Lattice gas on the Cairo pentagonal lattice, with V₁, V₂, V₃, V₄, ε_A and ε_B

The infinite Cairo pentagonal lattice has sites (0,0), (4,4) of type A and (1,−3), (−3,−1), (3,1), (−1,3) of type B, repeated with periods (8,0) and (0,8), with metric R² = x² + y². Each site has an occupation n = 0 or 1, and H = Σ V nᵢnⱼ, counting each pair once, with couplings labelled by symmetry class. A particle also costs ε_A on type A and ε_B on type B.

class | R² | example | pairs per site
1 | 8 | (5,−1) to (3,1), B–B | 1/3
2 | 10 | (0,0) to (3,1), A–B | 4/3
3 | 20 | (3,1) to (−1,3), B–B | 4/3
4 | 26 | (0,0) to (1,5), A–B | 4/3

Bound the least energy per site E₀ at each density θ from 0 to 1, for (V₁, V₂, V₃, V₄, ε_A, ε_B) = (3, 2, 1, 1, 3, 0), (10, −1, 4, 2, 0, 8), (6, 6, 4, 3, 0, 0) and (12, −6, 3, 1, 9, 0).

With spatial averages θ = ⟨n⟩ and P = ⟨nᵢnⱼ⟩, the energy per site is E = (1/3)V₁P₁ + (4/3)V₂P₂ + (4/3)V₃P₃ + (4/3)V₄P₄ + (1/3)ε_A θ_A + (2/3)ε_B θ_B. An inequality that holds in every state of a small cluster can be averaged over all the cluster's symmetry images. That makes it a linear constraint on these moments in any configuration, periodic or not. Below, a, b, c, … are the values on a cluster's sites, in order, and brackets give the classes of their pairs. Coexisting domains of two structures attain the chord between their points (θ, E). Kanamori's method proves a chord to be E₀ by writing E minus the chord as a sum of nonnegative terms. Overall θ = (θ_A + 2θ_B)/3.

For (3, 2, 1, 1, 3, 0), E = θ_A + P₁ + (8/3)P₂ + (4/3)P₃ + (4/3)P₄. A search of periodic cells suggests these structures, with moments (θ_A, θ_B, P₁, P₂, P₃, P₄):
I: the empty lattice; (0, 0, 0, 0, 0, 0); θ = 0, E = 0
II: particles only where y ≡ 1 mod 6 (18-site cell); (0, 1/3, 0, 0, 0, 0); θ = 2/9, E = 0
III: particles only where y ≡ 1 mod 4 (6-site cell); (0, 1/2, 0, 0, 1/4, 0); θ = 1/3, E = 1/3
IV: particles only where y ≡ 1, 3 mod 6 (18-site cell); (0, 2/3, 1/3, 0, 1/3, 0); θ = 4/9, E = 7/9
V: vacancies on type A and particles on type B; (0, 1, 1, 0, 1, 0); θ = 2/3, E = 7/3
VI: the full lattice; (1, 1, 1, 1, 1, 1); θ = 1, E = 22/3

Chord I–II is exact, as E = θ_A + P₁ + (8/3)P₂ + (4/3)P₃ + (4/3)P₄ ≥ 0.
On the triangle a (3,1), b (−1,3), c (1,5) [types BBB; bc in class 1; ab, ac in 3], the integer N = a+b+c has ⟨N⟩ = 3θ_B and ⟨N²⟩ = 3θ_B + 2P₁ + 4P₃, so (N−1)(N−2) ≥ 0 gives L₁ = 1 − 3θ_B + P₁ + 2P₃ ≥ 0.
Chord II–III is exact, as E − (3θ − 2/3) = (2/3)L₁ + (1/3)P₁ + (8/3)P₂ + (4/3)P₄ ≥ 0.
On the triangle a (5,−1), b (0,0), c (3,1) [types BAB; ac in 1; bc in 2; ab in 4], (a+b+c−1)(a+b+c−2) ≥ 0 gives L₂ = 1 − θ_A − 2θ_B + P₁ + P₂ + P₄ ≥ 0.
Chord III–IV is exact, as E − (4θ − 1) = (2/3)L₁ + (1/3)L₂ + (7/3)P₂ + P₄ ≥ 0.
On (3,1), (−1,3) [types BB; in class 3], L₃ = ⟨(1−a)(1−b)⟩ = 1 − 2θ_B + P₃ ≥ 0.
On (0,0), (3,1), (1,5) [types ABB; ab in 2; bc in 3; ac in 4], (a+b+c−1)(a+b+c−2) ≥ 0 gives L₄ = 1 − θ_A − 2θ_B + P₂ + P₃ + P₄ ≥ 0.
Chord IV–V is exact, as E − (7θ − 7/3) = L₂ + L₃ + (1/3)L₄ + (4/3)P₂ ≥ 0.
On (0,0), (1,5) [types AB; in class 4], L₅ = ⟨(1−a)(1−b)⟩ = 1 − θ_A − θ_B + P₄ ≥ 0.
On (0,0), (3,1) [types AB; in class 2], L₆ = ⟨(1−a)(1−b)⟩ = 1 − θ_A − θ_B + P₂ ≥ 0.
On (5,−1), (3,1) [types BB; in class 1], L₇ = ⟨(1−a)(1−b)⟩ = 1 − 2θ_B + P₁ ≥ 0.
Chord V–VI is exact, as E − (15θ − 23/3) = (4/3)L₃ + (4/3)L₅ + (8/3)L₆ + L₇ + (4/3)(1 − θ_B) ≥ 0.

So at chemical potential μ the ground state has θ = 2/9 for 0 < μ < 3, θ = 1/3 for 3 < μ < 4, θ = 4/9 for 4 < μ < 7 and θ = 2/3 for 7 < μ < 15. A linear program at fixed θ also bounds E₀, starting from the range that the one-site moments leave each term alone (Fréchet's inequalities). The table gives its bound at the θ of II, III, IV and V as larger clusters are admitted, and the worst gap there, relative to the 31/27 by which V beats a random arrangement with the same θ, which has E = 94/27.

θ | 2/9 | 1/3 | 4/9 | 2/3 | gap
each term alone (Fréchet) | 0 | 0 | 1/3 | 7/3 | 39%
plus L on ≤ 3 sites | 0 | 1/3 | 7/9 | 7/3 | 0

For (10, −1, 4, 2, 0, 8), E = (16/3)θ_B + (10/3)P₁ − (4/3)P₂ + (16/3)P₃ + (8/3)P₄. The candidates are:
I: θ = 0, E = 0
VII: particles on type A and vacancies on type B; (1, 0, 0, 0, 0, 0); θ = 1/3, E = 0
VIII: vacancies only where y ≡ 1, 3 mod 6 (18-site cell); (1, 1/3, 0, 1/3, 0, 1/3); θ = 5/9, E = 20/9
IX: vacancies only where y ≡ 1 mod 4 (6-site cell); (1, 1/2, 0, 1/2, 1/4, 1/2); θ = 2/3, E = 14/3
X: vacancies only where y ≡ 1 mod 6 (18-site cell); (1, 2/3, 1/3, 2/3, 1/3, 2/3); θ = 7/9, E = 22/3
VI: θ = 1, E = 46/3

On the sites of L₆, L₈ = ⟨b(1−a)⟩ = θ_B − P₂ ≥ 0.
Chord I–VII is exact, as E = (4/3)L₈ + 4θ_B + (10/3)P₁ + (16/3)P₃ + (8/3)P₄ ≥ 0.
Chord VII–VIII is exact, as E − (10θ − 10/3) = (8/3)L₅ + (4/3)L₈ + (2/3)(1 − θ_A) + (10/3)P₁ + (16/3)P₃ ≥ 0.
Chord VIII–IX is exact, as E − (22θ − 10) = (8/3)L₁ + (8/3)L₅ + (4/3)L₈ + (14/3)(1 − θ_A) + (2/3)P₁ ≥ 0.
Chord IX–X is exact, as E − (24θ − 34/3) = (8/3)L₁ + (8/3)L₅ + (2/3)L₇ + (4/3)L₈ + (16/3)(1 − θ_A) ≥ 0.
Chord X–VI is exact, as E − (36θ − 62/3) = (16/3)L₃ + (8/3)L₅ + (10/3)L₇ + (4/3)L₈ + (28/3)(1 − θ_A) ≥ 0.
So θ = 1/3 for 0 < μ < 10, θ = 5/9 for 10 < μ < 22, θ = 2/3 for 22 < μ < 24 and θ = 7/9 for 24 < μ < 36.

For (6, 6, 4, 3, 0, 0), E = 2P₁ + 8P₂ + (16/3)P₃ + 4P₄. The candidates are:
I: θ = 0, E = 0
VII: θ = 1/3, E = 0
VIII: θ = 5/9, E = 4
XI: vacancies only where x + y ≡ 2 mod 4 (6-site cell); (1, 1/2, 1/2, 1/2, 0, 1/2); θ = 2/3, E = 7
X: θ = 7/9, E = 94/9
VI: θ = 1, E = 58/3

Chord I–VII is exact, as E = 2P₁ + 8P₂ + (16/3)P₃ + 4P₄ ≥ 0.
On (0,0), (3,1), (−1,3) [types ABB; ab, ac in 2; bc in 3], (a+b+c−1)(a+b+c−2) ≥ 0 gives L₉ = 1 − θ_A − 2θ_B + 2P₂ + P₃ ≥ 0.
Chord VII–VIII is exact, as E − (18θ − 6) = 2L₂ + 2L₄ + 2L₉ + (4/3)P₃ ≥ 0.
On a (0,0), b (3,1), c (−1,3), d (1,5) [types ABBB; cd in 1; ab, ac in 2; bc, bd in 3; ad in 4], N = a+b+c+d has ⟨N⟩ = θ_A + 3θ_B and ⟨N²⟩ = θ_A + 3θ_B + 2P₁ + 4P₂ + 4P₃ + 2P₄, so (N−2)(N−3) ≥ 0 gives L₁₀ = 3 − 2θ_A − 6θ_B + P₁ + 2P₂ + 2P₃ + P₄ ≥ 0.
Chord VIII–XI is exact, as E − (27θ − 11) = L₄ + L₅ + 3L₆ + 2L₁₀ + (1/3)P₃ ≥ 0.
Chord XI–X is exact, as E − (31θ − 41/3) = (4/3)L₃ + 2L₅ + 4L₆ + 2L₁₀ + (1/3)(1 − θ_A) ≥ 0.
Chord X–VI is exact, as E − (40θ − 62/3) = (16/3)L₃ + 4L₅ + 8L₆ + 2L₇ + (4/3)(1 − θ_A) ≥ 0.
So θ = 1/3 for 0 < μ < 18, θ = 5/9 for 18 < μ < 27, θ = 2/3 for 27 < μ < 31 and θ = 7/9 for 31 < μ < 40.

For (12, −6, 3, 1, 9, 0), E = 3θ_A + 4P₁ − 8P₂ + 4P₃ + (4/3)P₄. The candidates are:
I: θ = 0, E = 0
XII: particles only where x + y ≡ 0, 2, 14 mod 16 (12-site cell); (1/2, 1/4, 0, 1/4, 0, 0); θ = 1/3, E = −1/2
XIII: vacancies only at (−3,−1), (3,1), (7,3), (4,4), (1,5), with periods (8,8), (8,−8) (12-site cell); (3/4, 1/2, 0, 1/2, 1/4, 1/4); θ = 7/12, E = −5/12
X: θ = 7/9, E = 11/9
VI: θ = 1, E = 13/3

On the sites of L₉, (b+c−a)(b+c−a−1) ≥ 0 gives L₁₁ = θ_A − 2P₂ + P₃ ≥ 0.
Chord I–XII is exact, as E + (3/2)θ = L₈ + (7/2)L₁₁ + 4P₁ + (1/2)P₃ + (4/3)P₄ ≥ 0.
On the sites of L₁₀, N = b+c+d−a has ⟨N⟩ = −θ_A + 3θ_B and ⟨N²⟩ = θ_A + 3θ_B + 2P₁ − 4P₂ + 4P₃ − 2P₄, so N(N−1) ≥ 0 gives L₁₂ = θ_A + P₁ − 2P₂ + 2P₃ − P₄ ≥ 0.
On a (0,0), b (−1,3), c (4,4), d (5,−1) [types ABAB; ab in 2; bc, cd, da in 4], one of a = b, b ≠ c, c ≠ d, d ≠ a must fail. Their failure rates obey (θ_A + θ_B − 2P₂) + 3(1 − θ_A − θ_B + 2P₄) ≥ 1, or L₁₃ = 1 − θ_A − θ_B − P₂ + 3P₄ ≥ 0.
Chord XII–XIII is exact, as E − ((1/3)θ − 11/18) = (7/18)L₈ + 3L₁₁ + (1/2)L₁₂ + (11/18)L₁₃ + (7/2)P₁ ≥ 0.
Chord XIII–X is exact, as E − ((59/7)θ − 16/3) = (26/21)L₁ + (4/3)L₅ + (58/21)L₇ + (104/21)L₈ + (32/21)L₁₁ ≥ 0.
Chord X–VI is exact, as E − (14θ − 29/3) = 4L₃ + (4/3)L₅ + 4L₇ + 8L₈ + (1/3)(1 − θ_A) ≥ 0.
So θ = 1/3 for −3/2 < μ < 1/3, θ = 7/12 for 1/3 < μ < 59/7 and θ = 7/9 for 59/7 < μ < 14. At θ = 7/12 the linear program's bound, with Fréchet's inequalities always kept, drops from −5/12 to −7/12 without L₁₁. No other single L matters there.

The searches whose results were kept took 0.5 s.